Conserved strings in an Ising model with transverse fields on some sites on a graph of five sites and six bonds

Each site has a spin ½ with Pauli matrices X, Y, Z, and a string is a product of these. Find the lowest eigenvalue E₀, and the next, of
  (a) H = −2Z₁Z₂ − 2Z₁Z₃ − 4Z₂Z₃ − 2Z₂Z₄ − 2Z₃Z₄ − 4Z₄Z₅ − X₃ − 2X₅
  (b) H = −4Z₁Z₂ − 4Z₁Z₃ − 4Z₂Z₃ − 2Z₂Z₄ − 2Z₃Z₄ − Z₄Z₅ − X₄
  (c) H = 3Z₁Z₂ + 3Z₁Z₃ + 3Z₂Z₃ + 3Z₂Z₄ + 3Z₃Z₄ + 3Z₄Z₅ − X₁
  (d) H = −2Z₁Z₂ − 2Z₁Z₃ − 2Z₂Z₃ − 2Z₂Z₄ − 2Z₃Z₄ − 2Z₄Z₅ − X₃ − 4X₅

Lower bounds are rounded down. Percentages come from the rounded numbers as printed.

(a) A sum Σ aP of mutually anticommuting strings squares to Σ a², so it is at least −√(Σ a²). Splitting the terms into such groups,
  −X₃ − 4Z₂Z₃ ≥ −√(1 + 16) = −√17
  −2X₅ − 4Z₄Z₅ ≥ −√(4 + 16) = −2√5
  −2Z₁Z₂ − 2Z₁Z₃ − 2Z₂Z₄ − 2Z₃Z₄ ≥ −8 (term by term)
and E₀ ≥ −8 − 2√5 − √17 ≥ −16.5953.

The independent strings q₁ = Z₁Z₂ and q₂ = Z₁Z₄ commute with each other and with every term, so each can be set to ±1. Since Z₂Z₃ = q₁·Z₁Z₃, Z₃Z₄ = q₂·Z₁Z₃, Z₁Z₂ = q₁, Z₂Z₄ = q₁q₂,
  H = −2q₁ − 2q₁q₂ + (−2 − 4q₁ − 2q₂)Z₁Z₃ − X₃ − 4Z₄Z₅ − 2X₅.
Here Z₁Z₃ and X₃ anticommute, and Z₄Z₅ and X₅ anticommute, while the two groups commute. In a sector both groups and their product are traceless, so each gives a square root with either sign.

Each row is a sector. Its lowest level is the constant, if any, minus the length of each vector of coefficients.
q₁ q₂ | constant | coefficients of Z₁Z₃, X₃ | coefficients of Z₄Z₅, X₅ | lowest level
+ + | −4 | (−8, −1) | (−4, −2) | −4 − 2√5 − √65 ≈ −16.534
+ − | 0 | (−4, −1) | (−4, −2) | −2√5 − √17 ≈ −8.595
− + | 4 | (0, −1) | (−4, −2) | 3 − 2√5 ≈ −1.472
− − | 0 | (4, −1) | (−4, −2) | −2√5 − √17 ≈ −8.595

Each choice of the q's and of the roots' signs holds two states. So E₀ = −4 − 2√5 − √65 ≈ −16.5344, with two states. The next level is −2√5 − √17, and the gap is 4 − √17 + √65 ≈ 7.9392. The first bound was 0.37% too low.

(b) Grouping the terms,
  −X₄ − 2Z₂Z₄ ≥ −√(1 + 4) = −√5
  −4Z₁Z₂ − 4Z₁Z₃ − 4Z₂Z₃ − 2Z₃Z₄ − Z₄Z₅ ≥ −15 (term by term)
and E₀ ≥ −15 − √5 ≥ −17.2361.

The independent strings q₁ = Z₁Z₂, q₂ = Z₁Z₃ and q₃ = Z₂Z₅ commute with each other and with every term, so each can be set to ±1. Since Z₃Z₄ = q₁q₂·Z₂Z₄, Z₄Z₅ = q₃·Z₂Z₄, Z₁Z₂ = q₁, Z₁Z₃ = q₂, Z₂Z₃ = q₁q₂,
  H = −4q₁ − 4q₂ − 4q₁q₂ + (−2 − 2q₁q₂ − q₃)Z₂Z₄ − X₄.
Here Z₂Z₄ and X₄ anticommute. In a sector their sum is traceless, and gives a square root with either sign.

q₁ q₂ q₃ | constant | coefficients of Z₂Z₄, X₄ | lowest level
+ + + | −12 | (−5, −1) | −12 − √26 ≈ −17.099
+ + − | −12 | (−3, −1) | −12 − √10 ≈ −15.162
+ − + | 4 | (−1, −1) | 4 − √2 ≈ 2.586
+ − − | 4 | (1, −1) | 4 − √2 ≈ 2.586
− + + | 4 | (−1, −1) | 4 − √2 ≈ 2.586
− + − | 4 | (1, −1) | 4 − √2 ≈ 2.586
− − + | 4 | (−5, −1) | 4 − √26 ≈ −1.099
− − − | 4 | (−3, −1) | 4 − √10 ≈ 0.838

Each choice of the q's and of the roots' signs holds two states. So E₀ = −12 − √26 ≈ −17.0990, with two states. The next level is −12 − √10, and the gap is −√10 + √26 ≈ 1.9367. The first bound was 0.80% too low.

(c) Grouping the terms,
  −X₁ + 3Z₁Z₂ ≥ −√(1 + 9) = −√10
  3Z₁Z₃ + 3Z₂Z₃ + 3Z₂Z₄ + 3Z₃Z₄ + 3Z₄Z₅ ≥ −15 (term by term)
and E₀ ≥ −15 − √10 ≥ −18.1623.

The independent strings q₁ = Z₂Z₃, q₂ = Z₂Z₄ and q₃ = Z₄Z₅ commute with each other and with every term, so each can be set to ±1. Since Z₁Z₃ = q₁·Z₁Z₂, Z₂Z₃ = q₁, Z₂Z₄ = q₂, Z₃Z₄ = q₁q₂, Z₄Z₅ = q₃,
  H = 3q₁ + 3q₂ + 3q₁q₂ + 3q₃ + (3 + 3q₁)Z₁Z₂ − X₁.
Here Z₁Z₂ and X₁ anticommute. In a sector their sum is traceless, and gives a square root with either sign.

q₁ q₂ q₃ | constant | coefficients of Z₁Z₂, X₁ | lowest level
+ + + | 12 | (6, −1) | 12 − √37 ≈ 5.917
+ + − | 6 | (6, −1) | 6 − √37 ≈ −0.083
+ − + | 0 | (6, −1) | −√37 ≈ −6.083
+ − − | −6 | (6, −1) | −6 − √37 ≈ −12.083
− + + | 0 | (0, −1) | −1
− + − | −6 | (0, −1) | −7
− − + | 0 | (0, −1) | −1
− − − | −6 | (0, −1) | −7

Each choice of the q's and of the roots' signs holds two states. So E₀ = −6 − √37 ≈ −12.0828, with two states. The next level is −7, and the gap is −1 + √37 ≈ 5.0828. The first bound was 50% too low.

(d) Grouping the terms,
  −X₃ − 2Z₁Z₃ ≥ −√(1 + 4) = −√5
  −4X₅ − 2Z₄Z₅ ≥ −√(16 + 4) = −2√5
  −2Z₁Z₂ − 2Z₂Z₃ − 2Z₂Z₄ − 2Z₃Z₄ ≥ −8 (term by term)
and E₀ ≥ −8 − 3√5 ≥ −14.7083.

The independent strings q₁ = Z₁Z₂ and q₂ = Z₁Z₄ commute with each other and with every term, so each can be set to ±1. Since Z₂Z₃ = q₁·Z₁Z₃, Z₃Z₄ = q₂·Z₁Z₃, Z₁Z₂ = q₁, Z₂Z₄ = q₁q₂,
  H = −2q₁ − 2q₁q₂ + (−2 − 2q₁ − 2q₂)Z₁Z₃ − X₃ − 2Z₄Z₅ − 4X₅.
Here Z₁Z₃ and X₃ anticommute, and Z₄Z₅ and X₅ anticommute, while the two groups commute. In a sector both groups and their product are traceless, so each gives a square root with either sign.

q₁ q₂ | constant | coefficients of Z₁Z₃, X₃ | coefficients of Z₄Z₅, X₅ | lowest level
+ + | −4 | (−6, −1) | (−2, −4) | −4 − 2√5 − √37 ≈ −14.555
+ − | 0 | (−2, −1) | (−2, −4) | −3√5 ≈ −6.708
− + | 4 | (−2, −1) | (−2, −4) | 4 − 3√5 ≈ −2.708
− − | 0 | (2, −1) | (−2, −4) | −3√5 ≈ −6.708

Each choice of the q's and of the roots' signs holds two states. So E₀ = −4 − 2√5 − √37 ≈ −14.5549, with two states. The next level is −3√5, and the gap is 4 − √5 + √37 ≈ 7.8467. The first bound was 1.1% too low.